Sturmian bounds for H₆⁵⁺ as a piece of the body-centred cubic lattice

Nuclei 1–6, each of charge 1, are fixed at (0,2,1), (1,1,0), (1,1,2), (2,0,1), (2,2,1) and (3,3,2), in units of 2.5/√3. An electron in ℝ³, at distances r₁, …, r₆ from them, has H = −½Δ − 1/r₁ − … − 1/r₆ in atomic units. We enclose its ground energy E.

Bounds are rounded outwards (lower ones down, upper ones up), and the ratios Mv/v up for E's lower bound and down for its upper one. Gaps and percentages of −E come from the printed bounds.

The point group Cs makes the sites within {1,4} equivalent. The table gives the distances Rᵢⱼ, the potential of the other charges Zⱼ, and ⟨H⟩ (rounded up) in each nucleus's own 1s orbital. Distances, overlaps and matrices are shown rounded, but used unrounded.
site | to 1 | to 2 | to 3 | to 4 | to 5 | to 6 | Σ Zⱼ/Rᵢⱼ | 1s energy
1 | 0 | 2.5 | 2.5 | 4.08 | 2.89 | 4.79 | 1.60 | −2.07
2 | 2.5 | 0 | 2.89 | 2.5 | 2.5 | 5 | 1.75 | −2.21
3 | 2.5 | 2.89 | 0 | 2.5 | 2.5 | 4.08 | 1.79 | −2.25
5 | 2.89 | 2.5 | 2.5 | 2.89 | 0 | 2.5 | 1.89 | −2.35
6 | 4.79 | 5 | 4.08 | 4.79 | 2.5 | 0 | 1.26 | −1.75
Site 5 gives E ≤ −2.35, and merging all 6 units of charge gives E ≥ −18.

In the inner product of −½Δ + k²/2, k/rᵢ = Σₙ Pᵢₙ/n, where Pᵢₙ projects on the n² Sturmians of shell n about site i (hydrogen orbitals, all with exponent k). So H ≥ −k²/2 exactly when K = Σ ZᵢPᵢₙ/n is at most k (Birman–Schwinger). Past shell N, replacing 1/n by 1/(N+1) raises K and gives a lower bound on E, while replacing it by 0 gives an upper bound. As Σₙ Pᵢₙ = 1, either leaves a finite matrix.

For N = 1, K ≤ 3 + ½Σ ZᵢPᵢ₁, and that sum's nonzero eigenvalues are those of Mᵢⱼ = S(Rᵢⱼ)Zⱼ, with the overlap S(R) = (1+kR)e^(−kR). For a positive v, the top one lies between the least and greatest (Mv)ᵢ/vᵢ (Collatz–Wielandt). At k = 3.55, S(2.5) = 0.0014 and the rest are under 0.0005. With v = 1 the greatest ratio is 1.005. So K ≤ 3 + 1.005/2 ≤ 3.55, and E ≥ −6.30125.
For the upper bound, K ≥ Σ ZᵢPᵢ₁. At k = 1.4, S(2.5) = 0.136, S(2.89) = 0.089, S(4.08) = 0.022, S(4.79) = 0.0095 and S(5) = 0.0073. Here are M, with its columns summed over equivalent sites, and a v:
M | 1,4 | 2 | 3 | 5 | 6 | v | Mv/v
1 | 1.022 | 0.136 | 0.136 | 0.089 | 0.009 | 2 | 1.567
2 | 0.272 | 1 | 0.089 | 0.136 | 0.007 | 3 | 1.408
3 | 0.272 | 0.089 | 1 | 0.136 | 0.022 | 3 | 1.413
5 | 0.177 | 0.136 | 0.136 | 1 | 0.136 | 3 | 1.435
6 | 0.019 | 0.007 | 0.022 | 0.136 | 1 | 1 | 1.533
So K reaches 1.408 ≥ 1.4, and E ≤ −0.98.

More shells, with k tuned, give these bounds in interval arithmetic. Only functions invariant under Cs are needed, as the ground state is positive.
N | functions | tail 6/(N+1) | lower | upper | gap/(−E) | time
1 | 5 | 3 | −6.14 | −1.02 | 197% | 20 ms
2 | 21 | 2 | −3.62 | −1.54 | 80% | 20 ms
3 | 54 | 3/2 | −2.85 | −2.05 | 31% | 30 ms
4 | 110 | 6/5 | −2.68 | −2.36 | 12% | 30 ms
6 | 315 | 6/7 | −2.615 | −2.557 | 2.2% | 0.1 s
8 | 684 | 2/3 | −2.605 | −2.585 | 0.77% | 0.4 s
11 | 1650 | 1/2 | −2.6005 | −2.5930 | 0.29% | 2.7 s
From N = 6 to 11 the gap falls like N^−3.4. The upper bound passes site 5's −2.35 by N = 4. An uncertified Ritz calculation in 294 Gaussians gives −2.5977.

A cut only misprices the weight beyond it. Here, uncertified, are the N = 11 trial state's weights ⟨Pᵢₙ⟩ in percent, the Gaussians' ⟨1/rᵢ⟩ = −∂E/∂Zᵢ, and the same derivative of the N = 2 lower bound.
site | n=1 | 2 | 3 | 4 | 5 | 6 | 7 | n>7 | ⟨1/rᵢ⟩ | at N=2
1 | 5.7 | 14.6 | 29.6 | 31.8 | 12.9 | 1.7 | 1.1 | 2.6 | 0.464 | 1.10
2 | 13.0 | 23.2 | 31.9 | 22.8 | 5.2 | 1.2 | 0.9 | 1.8 | 0.580 | 1.25
3 | 16.4 | 25.9 | 31.2 | 19.4 | 3.5 | 1.2 | 0.8 | 1.6 | 0.624 | 1.25
5 | 22.7 | 28.1 | 28.4 | 16.0 | 2.1 | 0.8 | 0.6 | 1.3 | 0.694 | 1.24
6 | 0.3 | 1.6 | 7.5 | 20.2 | 29.8 | 24.2 | 10.3 | 6.1 | 0.280 | 0.877
So ⟨−½Δ⟩ ≈ −2.598 + 2×0.464 + 0.580 + 0.624 + 0.694 + 0.280 ≈ 0.51. Cutting only some sites from 8 shells to 2 drops the lower bound from −2.605 to −2.811 for {1,4} (7.9% of −E), −2.811 for {6} (7.9%), −2.668 for {2} (2.4%), −2.658 for {3} (2.0%) and −2.647 for {5} (1.6%).

Multiplying every length by t, at N = 8, with the nuclear repulsion U ≥ 4.946/t:
t | E | gap/(−E) | E + U at least
0.25 | [−7.1316, −7.1250] | 0.093% | 12.6
0.5 | [−4.4461, −4.4362] | 0.22% | 5.44
0.75 | [−3.270, −3.255] | 0.46% | 3.32
1 | [−2.605, −2.585] | 0.77% | 2.34
1.25 | [−2.179, −2.152] | 1.3% | 1.77
1.5 | [−1.886, −1.847] | 2.1% | 1.41
2 | [−1.526, −1.446] | 5.5% | 0.947
E rises with t (Lieb–Simon), so each row's lower bound holds out to the next, starting from −18 at t = 0. That keeps E + U above hydrogen's −0.5 for all t ≤ 2.